Choosing moments to bound the energy of a seven-site cluster with 16 bonds in the Hubbard model

The seven sites have one orbital each, and the 16 bonds are 1–2–…–7, 1–7, 2–4, 2–5, 2–6, 3–5, 3–6, 3–7, 4–6, 4–7 and 5–7. The Hamiltonian is H = −t Σ hᵢⱼ + U Σ nᵢ↑nᵢ↓, where hᵢⱼ = Σσ (c†ᵢσ cⱼσ + h.c.) hops along a bond. Here t = −1 and U = 4, so energies are in units of |t|.

E₀ is the lowest energy of this finite lattice model with seven electrons. Which of 12 families of constraints raise a lower bound on it most?

Bounds are rounded outwards (lower ones down, upper ones up). Unless stated otherwise, gaps and percentages come from the printed numbers.

The one-electron levels are −2.348, −1 (three times), 0, 0.531 and 4.817, so seven free electrons leave an open shell, with five in the three orbitals at −1, at a total of −9.70. With the interaction, the best determinant found gives E₀ ≤ −4.1877, and a Lanczos vector of spin 1/2 over 1225 determinants gives E₀ ≤ −4.6010. Their difference, 0.4133, serves as the correlation energy.

A ground state chosen with total Sᶻ = ½ makes the matrix ⟨A†B⟩ positive semidefinite for A, B in any list of operators, and has ⟨A†(Σnᵢ − 7)⟩ = ⟨A†(Sᶻ − ½)⟩ = 0, so the least ⟨H⟩ under these conditions is a lower bound. The first list has 1, cᵢσ, nᵢ, nᵢ↑nᵢ↓, cᵢ↑cᵢ↓, the spins Sᵢ and their adjoints. Averaging over the 48 permutations of the sites that preserve H leaves 68 unknown moments, and the bound is −8.0623. No state has the optimal moments found. They make site 1 empty, single and double with probabilities p₀ = 0.000, p₁ = 1.000 and p₂ = 0.000, for which Cauchy–Schwarz limits √(⟨h₁₂⟩² + ⟨h₁₇⟩²) to √(8p₁)(√p₀ + √p₂) = 0.00, yet they have √(1.116² + 1.116²) = 1.58.

At site 2 the equations of motion are
  [c₂↑, H] = c₁↑ + c₃↑ + c₄↑ + c₅↑ + c₆↑ + 4n₂↓c₂↑,
  [n₂↓c₂↑, H] = 4n₂↓c₂↑ + (n₂↓c₁↑ − S⁻₂c₁↓ + c†₁↓c₂↑c₂↓) + (n₂↓c₃↑ − S⁻₂c₃↓ + c†₃↓c₂↑c₂↓) + (n₂↓c₄↑ − S⁻₂c₄↓ + c†₄↓c₂↑c₂↓) + (n₂↓c₅↑ − S⁻₂c₅↓ + c†₅↓c₂↑c₂↓) + (n₂↓c₆↑ − S⁻₂c₆↓ + c†₆↓c₂↑c₂↓).
They suggest some of these 12 candidates, each taken together with adjoints, spin-rotated images and i ↔ j:
- Hubbard operators: nᵢ↓cᵢ↑ on the 7 sites
- spin-flip hops: c†ᵢ↑cⱼ↓ on the 16 bonds
- triplet pairs: cᵢ↑cⱼ↑ on the 16 bonds
- spin-dressed electrons: Sᶻᵢcⱼ↑ + S⁻ᵢcⱼ↓ on the 16 bonds
- charge-dressed electrons: nᵢcⱼ↑ on the 16 bonds
- pair-dressed holes: c†ⱼ↓cᵢ↑cᵢ↓ on the 16 bonds
- exchange operators: Sᵢ·Sⱼ on the 16 bonds
- distant spin dressings: Sᶻᵢcₖ↑ + S⁻ᵢcₖ↓ on the 5 pairs i, k two bonds apart
- distant pairs: cᵢσ cₖσ′ on the 5 pairs i, k two bonds apart
- two-site density matrices: ρ ⪰ 0 on the 16 bonds
- three-site density matrices: ρ ⪰ 0 on the 29 connected triples
- stationarity conditions: ⟨[H, A†B]⟩ = 0, true of any eigenstate, for A and B of the form cᵢ↑ or nᵢ↓cᵢ↑

Each round tries every candidate left. The table gives the share of the remaining gap that it closes, and the best is kept. A row ends when its family is kept. We stop after six rounds. Figures for sets whose bounds aren't printed use unrounded values.

candidate | round 1 | round 2 | round 3 | round 4 | round 5 | round 6
Hubbard operators | 59%
spin-flip hops | 0.1% | 0% | 3% | 0.3% | 2% | 1%
triplet pairs | <0.1% | 0% | 0% | 0% | 0% | 0%
spin-dressed electrons | 0% | 84%
charge-dressed electrons | 40% | 14% | 14% | 15% | 18% | 19%
pair-dressed holes | 19% | 7% | 7% | 9% | 20%
exchange operators | 0% | 0% | 0.1% | 1% | 2% | 3%
distant spin dressings | 0% | 16% | 40%
distant pairs | 3% | 0% | 4% | 0% | 0% | 0%
two-site density matrices | 24% | 28% | 1% | 1% | 0% | 0%
three-site density matrices | 48% | 57% | 39% | 22%
stationarity conditions | 0% | 0.1% | 0.5% | 1% | 3% | 5%

round | added | moments | largest block | seconds for the kept set | E₀ ≥ | gap/correlation energy
1 | Hubbard operators | 94 | 8 | 0.07 | −6.0145 | 342%
2 | spin-dressed electrons | 208 | 13 | 0.2 | −4.8238 | 54%
3 | distant spin dressings | 272 | 16 | 0.3 | −4.7337 | 32%
4 | three-site density matrices | 653 | 16 | 1.2 | −4.7043 | 25%
5 | pair-dressed holes | 726 | 23 | 1.6 | −4.6839 | 20%
6 | charge-dressed electrons | 839 | 30 | 2.2 | −4.6684 | 16%

The spin-dressed electrons work together with the Hubbard operators: they raise the bound by under 0.001 in round 1, but by 1.1907 in round 2. Once the spin-dressed electrons are in, the gain from three-site density matrices falls from 0.802 to 0.088. Leaving one family out of the final set multiplies its gap by 14 (Hubbard operators), 6.5 (spin-dressed electrons), 1.31 (distant spin dressings), 1.42 (three-site density matrices), 1.25 (pair-dressed holes) and 1.23 (charge-dressed electrons).

Here are some uncertified moments of the optima found, beside the symmetry-averaged trial state's. Spin correlations are left out where the energy needn't fix them yet.

moment | round 1 | round 2 | round 6 | trial state
⟨n₁⟩ | 0.984 | 0.968 | 0.905 | 0.875
⟨n₂⟩ | 1.011 | 1.008 | 1.009 | 0.997
⟨n₃⟩ | 0.999 | 1.004 | 1.019 | 1.033
⟨n₁↑n₁↓⟩ | 0.065 | 0.071 | 0.062 | 0.063
⟨n₂↑n₂↓⟩ | 0.077 | 0.092 | 0.093 | 0.088
⟨n₃↑n₃↓⟩ | 0.049 | 0.080 | 0.091 | 0.101
⟨h₁₂⟩ | −0.822 | −0.823 | −0.927 | −0.996
⟨h₂₃⟩ | −0.431 | −0.391 | −0.337 | −0.300
⟨h₃₄⟩ | −0.430 | −0.391 | −0.429 | −0.464
⟨S₁·S₂⟩ | – | −0.324 | −0.310 | −0.325
⟨S₂·S₃⟩ | – | −0.088 | −0.052 | −0.004
⟨S₃·S₄⟩ | – | −0.147 | −0.156 | −0.196

The mean occupations per one-electron orbital, each rounded on its own, are:

level | round 1 | round 2 | round 6 | trial state
−2.348 | 1.895 | 1.833 | 1.759 | 1.742
−1.000 | 1.214 | 1.200 | 1.234 | 1.265
0.000 | 0.835 | 0.870 | 0.994 | 1.000
0.531 | 0.608 | 0.603 | 0.446 | 0.356
4.817 | 0.020 | 0.096 | 0.099 | 0.108

With the multipliers checked in interval arithmetic, the families kept give −4.6684 ≤ E₀ ≤ −4.6010. For other values of U, here is the bracket with the first list and Hubbard operators, and the share of it that one more family closes.

U | −8 | −2 | 1 | 2 | 8 | 16
E₀ ≤ | −29.516 | −13.906 | −7.817 | −6.230 | −2.939 | −1.657
E₀ ≥ | −30.742 | −14.173 | −7.925 | −6.971 | −4.662 | −3.084
spin-flip hops | 0% | 0% | 0% | 0% | 0% | 0%
triplet pairs | 0% | 0% | 0% | 0% | 0% | 0%
spin-dressed electrons | 12% | 30% | 76% | 79% | 86% | 92%
charge-dressed electrons | 31% | 59% | 64% | 17% | 13% | 12%
pair-dressed holes | 14% | 12% | 7% | 4% | 5% | 5%
exchange operators | 0% | 0% | 0% | 0% | 0% | 0%
distant spin dressings | 4% | 6% | 34% | 14% | 10% | 5%
distant pairs | 0% | 0% | <0.1% | 0% | 0% | 0%
two-site density matrices | 22% | 16% | 25% | 26% | 33% | 40%
three-site density matrices | 52% | 64% | 49% | 56% | 62% | 70%
stationarity conditions | 3% | 1% | 3% | 1% | <0.1% | 0.1%